Lehmann's bounds on four ¹Σ⁺ levels of BeH₃⁵⁺ (line with spacings R, 2R and R, R = 1.25 bohr)

Two electrons move in the continuum around fixed nuclei: H(1), Be, H(2) and H(3) lie on a line in that order, with spacings R, 2R and R, where R = 1.25. In atomic units Ĥ = h₁ + h₂ + 1/r₁₂, with h = −∇²/2 − 1/r_H(1) − 4/r_Be − 1/r_H(2) − 1/r_H(3). Energies omit the nuclear repulsion, 1/1.25 + 4/1.25 + 4/2.5 + 1/3.75 + 4/3.75 + 1/5 ≈ 7.133. The point group is C∞v, of whose rotations about the z axis only multiples of 45° are used to sort the states. In the sector ¹Σ⁺ (totally symmetric), the levels are E₀ ≤ E₁ ≤ …, with each multiplet counted once. Enclose the lowest few together.

Energy bounds are rounded outwards (lower ones and ρ down, upper ones up), and certified gaps are rounded up. Heights above E₀ and their percentages come from the printed bounds.

The states of h below −1.48 are counted by the eigenvalues above 1 of its Birman–Schwinger kernel. Expanding that in 1540 Sturmians, with a bound on the rest, shows that eigenvalue number 19 is at most 0.95, so there are only 18: 8×σ + 4×π + δ. Gaussian orbitals |i⟩ approximate those, and 7×σ + 3×π + δ more allow for correlation. Bounds on their residuals prove h ≥ Σ eᵢ|i⟩⟨i| − 1.48(1 − P), where P projects on all 33. These are the main ones used below, with their radius about the centre of charge, their mean inverse distance from each kind of centre (which shows where they sit) and their e:

orbital | √⟨r²⟩ | ⟨1/r_H(1)⟩ | ⟨1/r_Be⟩ | ⟨1/r_H(2)⟩ | ⟨1/r_H(3)⟩ | e
1σ | 0.842 | 0.81 | 4.00 | 0.40 | 0.27 | −9.471
2σ | 1.79 | 1.43 | 1.06 | 0.33 | 0.23 | −3.790
3σ | 1.49 | 0.47 | 0.91 | 0.70 | 0.40 | −3.381
4σ | 2.3 | 0.33 | 0.55 | 1.09 | 0.84 | −2.804
5σ | 2.4 | 0.67 | 0.57 | 0.46 | 0.47 | −2.127
6σ | 3.0 | 0.53 | 0.55 | 0.43 | 0.52 | −1.897
7σ | 3.1 | 0.40 | 0.54 | 0.36 | 0.38 | −1.770

Without repulsion a configuration has its bare energy, the sum of its e. A state with an electron outside P is only known to lie above −9.471 − 1.48 = −10.951, a ceiling on every bound from these orbitals. Bazley's projection restores part of the repulsion: by Cauchy–Schwarz, 1/r₁₂ is at least the operator that is (Q r₁₂ Q)⁻¹ on a set Q of configurations and 0 elsewhere, so that replacement lowers every level.

Alone in Q, a configuration is lifted by 1/⟨r₁₂⟩, which is less than its true ⟨1/r₁₂⟩, while the others stay at their bare energies. The lowest few are:

sector | configuration | bare | ⟨r₁₂⟩ | bare + 1/⟨r₁₂⟩ | ⟨1/r₁₂⟩
¹Σ⁺ | (1σ)² | −9.471 − 9.471 = −18.942 | 0.5472 | −17.11 | 2.50
¹Σ⁺ | 1σ 2σ | −9.471 − 3.790 = −13.261 | 1.223 | −12.44 | 1.08
¹Σ⁺ | 1σ 3σ | −9.471 − 3.381 = −12.852 | 1.654 | −12.25 | 0.863
¹Σ⁺ | 1σ 4σ | −9.471 − 2.804 = −12.275 | 2.628 | −11.89 | 0.540
¹Σ⁺ | 1σ 5σ | −9.471 − 2.127 = −11.598 | 2.255 | −11.15 | 0.576
¹Σ⁺ | 1σ 6σ | −9.471 − 1.897 = −11.368 | 2.708 | −11.00 | 0.565
¹Σ⁺ | 1σ 7σ | −9.471 − 1.770 = −11.241 | 2.894 | −10.90 | 0.508

That projection supplies a ρ ≤ Eₙ. Take the lowest n Ritz functions ψ of K correlated Gaussians, with upper bounds λ and residuals r = (Ĥ − λ)ψ. If their matrix of (Ĥ − x)(Ĥ − ρ) has k negative eigenvalues, then at least k levels lie between x and ρ, so Eₙ₋ₖ > x. That is Lehmann's bound. Even with half its kinetic energy, h is certified to stay above −19.8. So with T the electrons' kinetic energy and any s > 0, Ĥ + c ≥ (T + s)/2 for c = 39.6 + s/2. Dividing the product by Ĥ + c gives a weighted bound, in which (ρ + c)μ takes the place of ‖r‖² when x is near λ, for a certified μ ≥ 2⟨r|(T + s)⁻¹|r⟩. For comparison, "one by one" estimates the gap from applying that to single functions from the top down, each taking as its ρ the better of the result for the level above and Bazley's bound on it.

¹Σ⁺ has 15·16/2 (σ⊗σ) + 7·8/2 (π⊗π) + 2·3/2 (δ⊗δ) = 151 configurations. With Q made from the lowest orbitals:

orbitals | size of Q | E₀ ≥ | E₁ ≥ | E₂ ≥ | E₃ ≥ | E₄ ≥
1 | 1 | −17.115 | −13.261 | −12.852 | −12.275 | −11.598
2 | 3 | −17.098 | −12.852 | −12.430 | −12.275 | −11.598
3 | 6 | −17.066 | −12.430 | −12.275 | −12.227 | −11.598
5 | 7 | −17.062 | −12.429 | −12.275 | −12.224 | −11.598
7 | 16 | −17.048 | −12.424 | −12.228 | −11.790 | −11.368
12 | 25 | −17.046 | −12.398 | −12.227 | −11.778 | −11.241
18 | 47 | −17.027 | −12.392 | −12.217 | −11.760 | −11.136
25 | 84 | −16.994 | −12.384 | −12.207 | −11.737 | −11.112
33 | 151 | −16.772 | −12.320 | −12.175 | −11.698 | −11.108

Take n = 4, ρ = −11.108, s = 10 and c = 44.6. In brackets is each Ritz value's gap to its weighted lower bound, with both rounded outwards:

K | λ₀ | λ₁ | λ₂ | λ₃ | seconds
8 | −16.291 (19.266) | −11.931 (15.505) | −11.799 (13.325) | −11.327 (8.495) | 0.5
16 | −16.558 (4.061) | −12.163 (5.294) | −12.051 (5.039) | −11.546 (4.976) | 0.9
32 | −16.584 (0.173) | −12.265 (1.945) | −12.132 (1.504) | −11.645 (1.515) | 1.8
64 | −16.593 (0.027) | −12.288 (0.216) | −12.152 (0.221) | −11.671 (0.463) | 4.8
128 | −16.5950 (0.0026) | −12.292 (0.022) | −12.155 (0.028) | −11.675 (0.059) | 15
256 | −16.59520 (0.00029) | −12.2924 (0.0023) | −12.1557 (0.0028) | −11.6758 (0.0057) | 53

At K = 256, the certified gaps compare with the estimates from the matrix's diagonal alone:

level | ‖r‖²/(ρ − λ) | unweighted gap | μ(ρ + c)/(ρ − λ) | weighted gap | one by one
E₀ | 3.16/5.48720 ≈ 0.58 | 0.64 | 4.52×10⁻⁵·33.492/5.48720 ≈ 0.00028 | 0.00029 | 0.00034
E₁ | 2.28/1.1844 ≈ 1.9 | 3.6 | 7.80×10⁻⁵·33.492/1.1844 ≈ 0.0022 | 0.0023 | 0.019
E₂ | 2.27/1.0477 ≈ 2.2 | 2.2 | 8.36×10⁻⁵·33.492/1.0477 ≈ 0.0027 | 0.0028 | 0.0058
E₃ | 2.38/0.5678 ≈ 4.2 | 2.6 | 9.51×10⁻⁵·33.492/0.5678 ≈ 0.0056 | 0.0057 | 0.0056

level | leading configurations (uncertified) | best enclosure | height above E₀
E₀ | (1σ)² 98% | [−16.59549, −16.59520] | —
E₁ | 1σ 2σ 81%, 1σ 3σ 10% | [−12.2947, −12.2924] | [4.30050, 4.30309] (±0.030%)
E₂ | 1σ 3σ 64%, 1σ 4σ 18% | [−12.1585, −12.1557] | [4.43670, 4.43979] (±0.035%)
E₃ | 1σ 4σ 68%, 1σ 3σ 21% | [−11.6815, −11.6758] | [4.91370, 4.91969] (±0.061%)